NH₄¹⁰⁺ as a regular pentagon: a lower bound from the local energy, built term by term

An electron moves around these fixed nuclei, with positions (x, y, z) in bohr:
  1: charge 7 at (0.002, 0, 0)
  2: charge 1 at (−0.104, 0.146, 0)
  3: charge 1 at (−0.275, 0.09, 0)
  4: charge 1 at (−0.275, −0.09, 0)
  5: charge 1 at (−0.104, −0.146, 0)
E is the ground-state energy. In atomic units, without the constant repulsion between the nuclei, H = −∇²/2 + V, where V is the sum over the nuclei of −(charge)/(distance from the nucleus). Write Δ for ∇².
A variational calculation with many Gaussians gives E ≈ −41.003 (computed). The task is to prove a lower bound without a basis set.

Terms that are alike share a coefficient, and are written as sums:
  Σ is over all the nuclei
  Σ_A is over nucleus 1
  Σ_B is over nuclei 2 and 5
  Σ_C is over nuclei 3 and 4
  Σ_K is over the pairs (1, 2) and (1, 5), 0.18 apart
  Σ_L is over the pairs (2, 3) and (5, 4), 0.18 apart
Inside a sum, a is the electron's distance from the first nucleus and b from the second. So |∇a| = 1 and Δa = 2/a, and c = ∇a·∇b is the cosine of the angle between the directions to the two nuclei. Also r² = x² + y² + z².

The local energy of φ = exp(−S) is
  W = Hφ/φ = V + ΔS/2 − |∇S|²/2.
For any state ψ, integration by parts gives ⟨ψ|H − W|ψ⟩ = ∫|∇ψ − ψ∇φ/φ|²/2 ≥ 0, so E ≥ inf W (Barta's inequality). Here S must be finite inside the region. It may have cusps, but no kink across a surface, which would add a delta function to W. W is concave in the coefficients of S, so optimizing them is a convex problem with one constraint for each configuration, and only a few constraints are active. Adding a multiple of f to S changes W at the rate Δf/2 − ∇S·∇f. It can raise the best bound by at most its coefficient times the sum of these rates, weighted by the active constraints' Lagrange multipliers. Limits are for ε → 0⁺. Where W diverges, the constraint is that its leading coefficient is not negative, and the rates are those of that coefficient. The rates use the printed coefficients. Multipliers and optimized values are only computed. The multipliers add up to 1, apart from those where W diverges, and negligible ones are left out. “Proved” means that W ≥ the bound was verified for all configurations by interval arithmetic on boxes, with 1/r as a coordinate far away, and with each pole bounded through its coefficient. Proved bounds are rounded down, and the gaps and their percentages come from the bounds and E as printed.

Start with S = α Σ_A(a) + β Σ_B(a) + γ Σ_C(a), a product of orbitals on all the nuclei. W's poles at the nuclei must not be negative, so α ≥ 7, β ≥ 1 and γ ≥ 1. But far away all the ∇a are parallel, so |∇S|² tends to at least 121, and the best bound is only −121/2. S needs each cusp only near its own nucleus.

Each new term comes from a scan of simple ones, with additive constants sized from the variational calculation. Every candidate in turn is added, with all the coefficients roughly optimized, and one is picked by how close its bound comes to the computed E, with a penalty for a long formula. The other candidates shown are sampled afterwards, favouring those that gain, but leaving out any that beat it or nearly tie. Pairs of the candidates shown are tried too, though some may be skipped. A pair is kept only if it looks clearly better than those tried that include the term picked and have no tiny coefficient. The search also tries dropping a term that it added earlier, or changing any additive constant in it. These tries are reported only when they are adopted.

Round 1. About 290 candidates are tried for a term δf, including these:
  f = Σ_L(1/(a + b)), Δf = Σ_L(−2/(a(a + b)²) − 2/(b(a + b)²) + 4(1 + c)/(a + b)³).
  f = Σ_K(ln(0.1 + (a − b)²)), Δf = Σ_K(4(a − b)/(a(0.1 + (a − b)²)) − 4(a − b)/(b(0.1 + (a − b)²)) + 4(1 − c)/(0.1 + (a − b)²) + 8(a − b)²(c − 1)/(0.1 + (a − b)²)²).
  f = ln(10 Σ_A(exp(−4a)) + Σ_B(exp(−4a)) + Σ_C(exp(−4a))).
  f = 1/Σ(1/(1 + a)), for which, with m for the sum, ∇m = Σ((−1/(1 + a)²)∇a), Δm = Σ(2/(1 + a)³ − 2/(a(1 + a)²)) and Δf = 2|∇m|²/m³ − Δm/m².
With all the coefficients optimized again:
  f | best δ | bound
  Σ_L(1/(a + b)) | −0.020 | −51.8
  Σ_K(ln(0.1 + (a − b)²)) | −0.27 | −46.6
  ln(10 Σ_A(exp(−4a)) + Σ_B(exp(−4a)) + Σ_C(exp(−4a))) | −1.5 | −41.9
  1/Σ(1/(1 + a)) | 45 | −42.7
Keep ln(10 Σ_A(exp(−4a)) + Σ_B(exp(−4a)) + Σ_C(exp(−4a))), so that S = α Σ_A(a) + β Σ_B(a) + γ Σ_C(a) + δ ln(10 Σ_A(exp(−4a)) + Σ_B(exp(−4a)) + Σ_C(exp(−4a))).
With δ = −1.5, γ = 0.04, β = 0.2 and α = 1.98, E ≥ −41.96 is proved, which leaves a gap of 0.96 to the computed E.
At the optimum, the active constraints are:
  (1) (−0.087, 0, 0.141), 0.17 from nucleus 1: multiplier 0.58
  (2) (0.08, 0, 0), 0.078 from nucleus 1: multiplier 0.28
  (3) (−0.13, 0.2, 0), 0.060 from nucleus 2: multiplier 0.14

Round 2. About 250 candidates are tried for a term ηf, including these:
  f = ln(0.03 Σ_A(exp(−6a)) + Σ_B(exp(−6a)) + Σ_C(exp(−6a))).
  f = Σ_B(√(0.1 + a²)), Δf = Σ_B(3/√(0.1 + a²) − a²/((0.1 + a²)√(0.1 + a²))).
  f = Σ_B(√(0.01 + a²)), Δf = Σ_B(3/√(0.01 + a²) − a²/((0.01 + a²)√(0.01 + a²))).
  f = Σ_K(ln(0.1 + ab)), Δf = Σ_K(2a/(b(0.1 + ab)) + 2b/(a(0.1 + ab)) + 2c/(0.1 + ab) − a²/(0.1 + ab)² − b²/(0.1 + ab)² − 2abc/(0.1 + ab)²).
  f = ln(Σ_A(exp(−4a)) + Σ_B(exp(−4a)) + 10 Σ_C(exp(−4a))).
With all the coefficients optimized again:
  f | rates at (1), (2), (3) | weighted sum | best η | bound
  ln(0.03 Σ_A(exp(−6a)) + Σ_B(exp(−6a)) + Σ_C(exp(−6a))) | 0.98, 23, −25 | 3.5 | 0.073 | −41.78
  Σ_B(√(0.1 + a²)) | 2.4, −0.99, 0.36 | 1.2 | 0.52 | −41.39
  Σ_B(√(0.01 + a²)) | 1.7, −3.4, 3.6 | 0.54 | 0.089 | −41.91
  Σ_K(ln(0.1 + ab)) | −0.45, 22, 9.5 | 7.2 | 0.10 | −41.41
  ln(Σ_A(exp(−4a)) + Σ_B(exp(−4a)) + 10 Σ_C(exp(−4a))) | −5.37, 15.6, −6.32 | 0.37 | 0.28 | −41.85
Keep Σ_B(√(0.1 + a²)), so that S = α Σ_A(a) + β Σ_B(a) + γ Σ_C(a) + δ ln(10 Σ_A(exp(−4a)) + Σ_B(exp(−4a)) + Σ_C(exp(−4a))) + η Σ_B(√(0.1 + a²)).
With η = 0.52, δ = −1.7, γ = −0.082, β = 0.03 and α = 1.18, E ≥ −41.41 is proved, which leaves a gap of 0.41.
At the optimum, the active constraints are:
  (1) (−0.11, 0, 0.11), 0.16 from nucleus 1: multiplier 0.49
  (2) (0.072, 0, 0), 0.070 from nucleus 1: multiplier 0.27
  (3) (−0.06, 0, 0.44), 0.44 from nucleus 1: multiplier 0.21
  (4) (−0.116, 0.157, 0), 0.016 from nucleus 2: multiplier 0.03

Round 3. About 240 candidates are tried for a term ζf, including these:
  f = Σ_K(a/(a + b)), Δf = Σ_K(2/(a(a + b)) − 2(2 + c)/(a + b)² − 2a/(b(a + b)²) + 4a(1 + c)/(a + b)³).
  f = Σ_K(ln(0.1 + ab)).
  f = Σ_K(ab/(0.5 + a + b)), Δf = Σ_K(2a/(b(0.5 + a + b)) + 2b/(a(0.5 + a + b)) + 2c/(0.5 + a + b) − 2a(2 + c)/(0.5 + a + b)² − 2b(2 + c)/(0.5 + a + b)² + 4ab(1 + c)/(0.5 + a + b)³).
  f = y²/(0.03 + r²), Δf = 2/(0.03 + r²) − 14y²/(0.03 + r²)² + 8r²y²/(0.03 + r²)³.
  f = ln(Σ_A(exp(−8a)) + 30 Σ_B(exp(−8a)) + Σ_C(exp(−8a))).
  f = Σ_L((a − b)⁴), Δf = Σ_L(8(a − b)³/a − 8(a − b)³/b + 24(1 − c)(a − b)²).
With all the coefficients optimized again:
  f | rates at (1), (2), (3), (4) | weighted sum | best ζ | bound
  Σ_K(a/(a + b)) | −8.6, 13, −0.84, −200 | −6.9 | −0.0073 | −41.35
  Σ_K(ln(0.1 + ab)) | 5.4, 29, −38, 100 | 5.5 | 0.060 | −41.21
  Σ_K(ab/(0.5 + a + b)) | 0.36, 3.4, −5.2, 14 | 0.42 | 0.41 | −41.24
  y²/(0.03 + r²) | 18, 28, 4.4, −25 | 17 | 0.0088 | −41.27
  ln(Σ_A(exp(−8a)) + 30 Σ_B(exp(−8a)) + Σ_C(exp(−8a))) | 4.6, 24, 50, −380 | 7.8 | 0.019 | −41.28
  Σ_L((a − b)⁴) | 0.012, −0.018, 0.0018, −0.31 | −0.0079 | no gain (meaning under about 1% of what is left to gain)
Keep Σ_K(ln(0.1 + ab)), so that S = α Σ_A(a) + β Σ_B(a) + γ Σ_C(a) + δ ln(10 Σ_A(exp(−4a)) + Σ_B(exp(−4a)) + Σ_C(exp(−4a))) + η Σ_B(√(0.1 + a²)) + ζ Σ_K(ln(0.1 + ab)).
With ζ = 0.06, η = 0.33, δ = −1.47, γ = −0.01, β = 0.049 and α = 1.747, E ≥ −41.22 is proved, which leaves a gap of 0.22.
At the optimum, the active constraints are:
  (1) (−0.16, 0, 0.23), 0.27 from nuclei 3 and 4: multiplier 0.65
  (2) (−0.004, 0, 0.067), 0.067 from nucleus 1: multiplier 0.35
  (3) (ε − 0.104, 0.146, 0), on nucleus 2: εW → β − 0.574δ + 1.8ζ − 1 (to three digits), multiplier 2

Round 4. Try other constants in the term Σ_B(√(0.1 + a²)), written as Σ_B(√(k + a²)):
  k = 0.02: −41.360
  k = 0.05: −41.291
  k = 0.3: −41.156
  k = 0.5: −41.162
Keep k = 0.3, so that S = α Σ_A(a) + β Σ_B(a) + γ Σ_C(a) + δ ln(10 Σ_A(exp(−4a)) + Σ_B(exp(−4a)) + Σ_C(exp(−4a))) + η Σ_B(√(0.3 + a²)) + ζ Σ_K(ln(0.1 + ab)).
With ζ = 0.055, η = 0.43, δ = −1.46, γ = −0.005, β = 0.076 and α = 1.808, E ≥ −41.16 is proved, which leaves a gap of 0.16.
At the optimum, the active constraints are:
  (1) (−0.056, 0, 0.075), 0.095 from nucleus 1: multiplier 0.41
  (2) (0.25, 0, 0), 0.25 from nucleus 1: multiplier 0.25
  (3) (−0.13, 0.2, 0), 0.060 from nucleus 2: multiplier 0.13
  (4) (−0.41, 0.06, 0), 0.14 from nucleus 3: multiplier 0.11
  (5) (0.07, 0, 0), 0.068 from nucleus 1: multiplier 0.1

Round 5. About 230 candidates are tried for a term κf, including these:
  f = ln(0.03 Σ_A(exp(−15a)) + Σ_B(exp(−15a)) + Σ_C(exp(−15a))).
  f = ln(Σ_A(exp(−4a)) + 5 Σ_B(exp(−4a)) + Σ_C(exp(−4a))).
  f = Σ_C(ln(0.1 + a²)), Δf = Σ_C(6/(0.1 + a²) − 4a²/(0.1 + a²)²).
  f = Σ_K(a/(0.2 + b)), Δf = Σ_K(2/(a(0.2 + b)) − 2a/(b(0.2 + b)²) − 2c/(0.2 + b)² + 2a/(0.2 + b)³).
With all the coefficients optimized again:
  f | rates at (1), (2), (3), (4), (5) | weighted sum | best κ | bound
  ln(0.03 Σ_A(exp(−15a)) + Σ_B(exp(−15a)) + Σ_C(exp(−15a))) | 9.9, 93, −96, 37, 54 | 24 | 0.0036 | −41.106
  ln(Σ_A(exp(−4a)) + 5 Σ_B(exp(−4a)) + Σ_C(exp(−4a))) | −11, 22, −18, 16, 6.3 | 1.0 | 0.011 | −41.150
  Σ_C(ln(0.1 + a²)) | 35, −39, 8.4, 3.7, −33 | 2.8 | 0.019 | −41.121
  Σ_K(a/(0.2 + b)) | 16.3, −10.7, −50.5, −9.56, 25.5 | −1.1 | −0.0074 | −41.151
Keep ln(0.03 Σ_A(exp(−15a)) + Σ_B(exp(−15a)) + Σ_C(exp(−15a))), so that S = α Σ_A(a) + β Σ_B(a) + γ Σ_C(a) + δ ln(10 Σ_A(exp(−4a)) + Σ_B(exp(−4a)) + Σ_C(exp(−4a))) + η Σ_B(√(0.3 + a²)) + ζ Σ_K(ln(0.1 + ab)) + κ ln(0.03 Σ_A(exp(−15a)) + Σ_B(exp(−15a)) + Σ_C(exp(−15a))).
With κ = 0.0036, ζ = 0.048, η = 0.47, δ = −1.54, γ = −0.037, β = 0.11 and α = 1.547, E ≥ −41.11 is proved, which leaves a gap of 0.11.
At the optimum, the active constraints are:
  (1) (−0.052, 0.063, 0.072), 0.11 from nucleus 1: multiplier 0.42
  (2) (−0.118, 0.255, 0), 0.11 from nucleus 2: multiplier 0.16
  (3) (0.33, 0.09, 0), 0.34 from nucleus 1: multiplier 0.12
  (4) (−0.2, 0, 0.19), 0.22 from nuclei 3 and 4: multiplier 0.11
  (5) (0.047, 0, 0), 0.045 from nucleus 1: multiplier 0.1
  (6) (−0.4, 0.12, 0), 0.13 from nucleus 3: multiplier 0.09

Round 6. About 200 candidates are tried for a term νf, including these:
  f = Σ_L(ln(a + b)), Δf = Σ_L(2/(a(a + b)) + 2/(b(a + b)) − 2(1 + c)/(a + b)²).
  f = Σ_L(1/(0.03 + ab)), Δf = Σ_L(−2a/(b(0.03 + ab)²) − 2b/(a(0.03 + ab)²) − 2c/(0.03 + ab)² + 2a²/(0.03 + ab)³ + 2b²/(0.03 + ab)³ + 4abc/(0.03 + ab)³).
  f = (x³ − 3xy²)/(0.1 + r²)³, Δf = −54x³/(0.1 + r²)⁴ + 162xy²/(0.1 + r²)⁴ + 48r²x³/(0.1 + r²)⁵ − 144r²xy²/(0.1 + r²)⁵.
  f = Σ_L(1/(0.01 + ab)), Δf = Σ_L(−2a/(b(0.01 + ab)²) − 2b/(a(0.01 + ab)²) − 2c/(0.01 + ab)² + 2a²/(0.01 + ab)³ + 2b²/(0.01 + ab)³ + 4abc/(0.01 + ab)³).
With all the coefficients optimized again:
  f | rates at (1), (2), (3), (4), (5), (6) | weighted sum | best ν | bound
  Σ_L(ln(a + b)) | 24, −24, −27, −21, −34, −38 | −6.1 | −0.0062 | −41.076
  Σ_L(1/(0.03 + ab)) | −310, 440, 190, 480, 650, 770 | 150 | 0.00020 | −41.088
  (x³ − 3xy²)/(0.1 + r²)³ | −120, −370, −160, 140, −73, 53 | −120 | −0.000049 | −41.102
  Σ_L(1/(0.01 + ab)) | −62, 1700, 220, 1100, 1200, 1900 | 680 | 0.000017 | −41.095
Keep Σ_L(ln(a + b)), so that S = α Σ_A(a) + β Σ_B(a) + γ Σ_C(a) + δ ln(10 Σ_A(exp(−4a)) + Σ_B(exp(−4a)) + Σ_C(exp(−4a))) + η Σ_B(√(0.3 + a²)) + ζ Σ_K(ln(0.1 + ab)) + κ ln(0.03 Σ_A(exp(−15a)) + Σ_B(exp(−15a)) + Σ_C(exp(−15a))) + ν Σ_L(ln(a + b)).
With ν = −0.006, κ = 0.004, ζ = 0.053, η = 0.39, δ = −1.516, γ = −0.017, β = 0.144 and α = 1.614, E ≥ −41.079 is proved, which leaves a gap of 0.076.

So far, S = 1.614 Σ_A(a) + 0.144 Σ_B(a) − 0.017 Σ_C(a) − 1.516 ln(10 Σ_A(exp(−4a)) + Σ_B(exp(−4a)) + Σ_C(exp(−4a))) + 0.39 Σ_B(√(0.3 + a²)) + 0.053 Σ_K(ln(0.1 + ab)) + 0.004 ln(0.03 Σ_A(exp(−15a)) + Σ_B(exp(−15a)) + Σ_C(exp(−15a))) − 0.006 Σ_L(ln(a + b))
gives E ≥ −41.079. The gap is 0.19% of the binding energy, −E.

The search went further. Those steps are left out, as each gained little or was not proved, but they did lead to a better bound. The best one proved is E ≥ −41.07, which leaves a gap of 0.067, and comes from
  S = 1.637 Σ_A(a) + 0.1462 Σ_B(a) − 0.008 Σ_C(a) − 1.507 ln(10 Σ_A(exp(−4a)) + Σ_B(exp(−4a)) + Σ_C(exp(−4a))) + 0.355 Σ_B(√(0.3 + a²)) + 0.057 Σ_K(ln(0.1 + ab)) + 0.004 ln(0.03 Σ_A(exp(−15a)) + Σ_B(exp(−15a)) + Σ_C(exp(−15a))) − 0.007 Σ_L(ln(a + b)) + 0.0006 Σ_K((a − b)²/(a + b)²).